Keeping one direction of a positive remainder for a hindered plane rotor

(a) A plane rotor has H = −d²/dθ² + V with V = (1/4) cos θ − cos 2θ, on 2π-periodic functions and in units of its rotational constant. E₀ is its lowest energy among states odd in θ. Compare V with a solvable potential, then improve that bound by the Cauchy–Schwarz inequality.
(b) As in (a), with V = (1/2) cos θ − cos 2θ.
(c) As in (a), with V = 4 cos θ − cos 2θ.

Bounds are rounded outwards (lower ones down, upper ones up). Percentages come from the rounded numbers as printed.

(a) Writing ψ = f(θ) sin θ turns H into −∇² + V on f, where ∇²f = f″ + 2f′ cot θ, with weight sin²θ, and V gains the constant 1. With c = cos θ ∈ [−1, 1] and the constant 1 included, V = −2c² + c/4 + 2.

Without V, H₀ has the levels n(n + 2), with φ = 1 at energy e₀ = 0 and a gap Δ = 3 above it. The remainder P = V + 1/4 is nonnegative,
  V + 1/4 = −2c² + c/4 + 9/4 = (c + 1)(9/4 − 2c) ≥ 0
and dropping it gives E₀ ≥ −1/4.

Keep instead P ≥ |Pφ⟩⟨Pφ|/⟨P⟩ and H₀ ≥ e₀ + Δ(1 − |φ⟩⟨φ|). Their sum exceeds e₀ by at least the lower eigenvalue δ of a 2 × 2 matrix on the span of φ and Pφ, with trace Δ + ⟨P²⟩/⟨P⟩ and determinant Δ⟨P⟩. Averaging over the normalized measure, ⟨cⁿ⁺²⟩/⟨cⁿ⟩ = (n + 1)/(n + 4) and odd moments vanish, so ⟨c²⟩ = 1/4 and ⟨c⁴⟩ = 1/8. Then
  ⟨P⟩ = ⟨−2c² + c/4 + 9/4⟩ = −1/2 + 9/4 = 7/4
  ⟨P²⟩ = ⟨4c⁴ − c³ − 143c²/16 + 9c/8 + 81/16⟩ = 1/2 − 143/64 + 81/16 = 213/64
  trace = 3 + (213/64)/(7/4) = 549/112 and determinant = 21/4
so E₀ ≥ −1/4 + δ = −1/4 + 549/224 − √((549/224)² − 21/4) > 1.330. From above, φ itself gives E₀ ≤ −1/4 + 7/4 = 3/2 = 1.5.

Take f = 1 + c²/3, so that f′ = −(2c/3) sin θ. With ⟨c⁶⟩ = 5/64 as well,
  norm = ⟨c⁴/9 + 2c²/3 + 1⟩ = 1/72 + 1/6 + 1 = 85/72
  kinetic = ⟨−4c⁴/9 + 4c²/9⟩ = −1/18 + 1/9 = 1/18
  potential = ⟨−2c⁶/9 + c⁵/36 − 10c⁴/9 + c³/6 − 2c²/3 + c/4 + 2⟩ = −5/288 − 5/36 − 1/6 + 2 = 161/96
and E₀ ≤ (1/18 + 161/96)/(85/72) = 499/340 < 1.468.

So 1.330 ≤ E₀ ≤ 1.468, a gap of 5.1% of the height above the bottom of the well (2.71). Numerically (uncertified) E₀ ≈ 1.4597. On the same scale the lower bounds −0.250 and 1.330 miss it by 63% and 4.8%, and the upper bounds 1.500 and 1.468 by 1.5% and 0.31%. The projection recovers 92% of what dropping P lost.

(b) With c = cos θ ∈ [−1, 1] and the constant 1 included, V = −2c² + c/2 + 2.

Without V, H₀ has the levels n(n + 2), with φ = 1 at energy e₀ = 0 and a gap Δ = 3 above it. The remainder P = V + 1/2 is nonnegative,
  V + 1/2 = −2c² + c/2 + 5/2 = (c + 1)(5/2 − 2c) ≥ 0
and dropping it gives E₀ ≥ −1/2.

Averaging over the normalized measure, ⟨cⁿ⁺²⟩/⟨cⁿ⟩ = (n + 1)/(n + 4) and odd moments vanish, so ⟨c²⟩ = 1/4 and ⟨c⁴⟩ = 1/8. Then
  ⟨P⟩ = ⟨−2c² + c/2 + 5/2⟩ = −1/2 + 5/2 = 2
  ⟨P²⟩ = ⟨4c⁴ − 2c³ − 39c²/4 + 5c/2 + 25/4⟩ = 1/2 − 39/16 + 25/4 = 69/16
  trace = 3 + (69/16)/2 = 165/32 and determinant = 6
so E₀ ≥ −1/2 + δ = −1/2 + 165/64 − √((165/64)² − 6) > 1.2739. From above, φ itself gives E₀ ≤ −1/2 + 2 = 3/2 = 1.5.

Take f = 1 − c/4 + c²/4, so that f′ = (1/4 − c/2) sin θ. With ⟨c⁶⟩ = 5/64 as well,
  norm = ⟨c⁴/16 − c³/8 + 9c²/16 − c/2 + 1⟩ = 1/128 + 9/64 + 1 = 147/128
  kinetic = ⟨−c⁴/4 + c³/4 + 3c²/16 − c/4 + 1/16⟩ = −1/32 + 3/64 + 1/16 = 5/64
  potential = ⟨−c⁶/8 + 9c⁵/32 − 17c⁴/16 + 33c³/32 − 9c²/8 − c/2 + 2⟩ = −5/512 − 17/128 − 9/32 + 2 = 807/512
and E₀ ≤ (5/64 + 807/512)/(147/128) = 121/84 < 1.4405.

So 1.2739 ≤ E₀ ≤ 1.4405, a gap of 5.7% of the height above the bottom of the well (2.94). Numerically (uncertified) E₀ ≈ 1.43872. On the same scale the lower bounds −0.5000 and 1.2739 miss it by 66% and 5.6%, and the upper bounds 1.5000 and 1.4405 by 2.1% and 0.061%. The projection recovers 91% of what dropping P lost.

(c) With c = cos θ ∈ [−1, 1] and the constant 1 included, V = −2c² + 4c + 2.

Without V, H₀ has the levels n(n + 2), with φ = 1 at energy e₀ = 0 and a gap Δ = 3 above it. The remainder P = V + 4 is nonnegative,
  V + 4 = −2c² + 4c + 6 = (c + 1)(6 − 2c) ≥ 0
and dropping it gives E₀ ≥ −4.

Averaging over the normalized measure, ⟨cⁿ⁺²⟩/⟨cⁿ⟩ = (n + 1)/(n + 4) and odd moments vanish, so ⟨c²⟩ = 1/4 and ⟨c⁴⟩ = 1/8. Then
  ⟨P⟩ = ⟨−2c² + 4c + 6⟩ = −1/2 + 6 = 11/2
  ⟨P²⟩ = ⟨4c⁴ − 16c³ − 8c² + 48c + 36⟩ = 1/2 − 2 + 36 = 69/2
  trace = 3 + (69/2)/(11/2) = 102/11 and determinant = 33/2
so E₀ ≥ −4 + δ = −4 + 51/11 − √((51/11)² − 33/2) = 7/11 − √2418/22 > −1.60. From above, φ itself gives E₀ ≤ −4 + 11/2 = 3/2 = 1.5.

Take f = 1 − 2c + c², so that f′ = (2 − 2c) sin θ. With ⟨c⁶⟩ = 5/64 as well,
  norm = ⟨c⁴ − 4c³ + 6c² − 4c + 1⟩ = 1/8 + 3/2 + 1 = 21/8
  kinetic = ⟨−4c⁴ + 8c³ − 8c + 4⟩ = −1/2 + 4 = 7/2
  potential = ⟨−2c⁶ + 12c⁵ − 26c⁴ + 24c³ − 6c² − 4c + 2⟩ = −5/32 − 13/4 − 3/2 + 2 = −93/32
and E₀ ≤ (7/2 − 93/32)/(21/8) = 19/84 < 0.23.

So −1.60 ≤ E₀ ≤ 0.23, a gap of 36% of the height above the bottom of the well (5.13). Numerically (uncertified) E₀ ≈ 0.132. On the same scale the lower bounds −4.00 and −1.60 miss it by 81% and 34%, and the upper bounds 1.50 and 0.23 by 27% and 1.9%. The projection recovers 58% of what dropping P lost. Temple's inequality can't use this φ and this gap, because ⟨P⟩ ≥ Δ.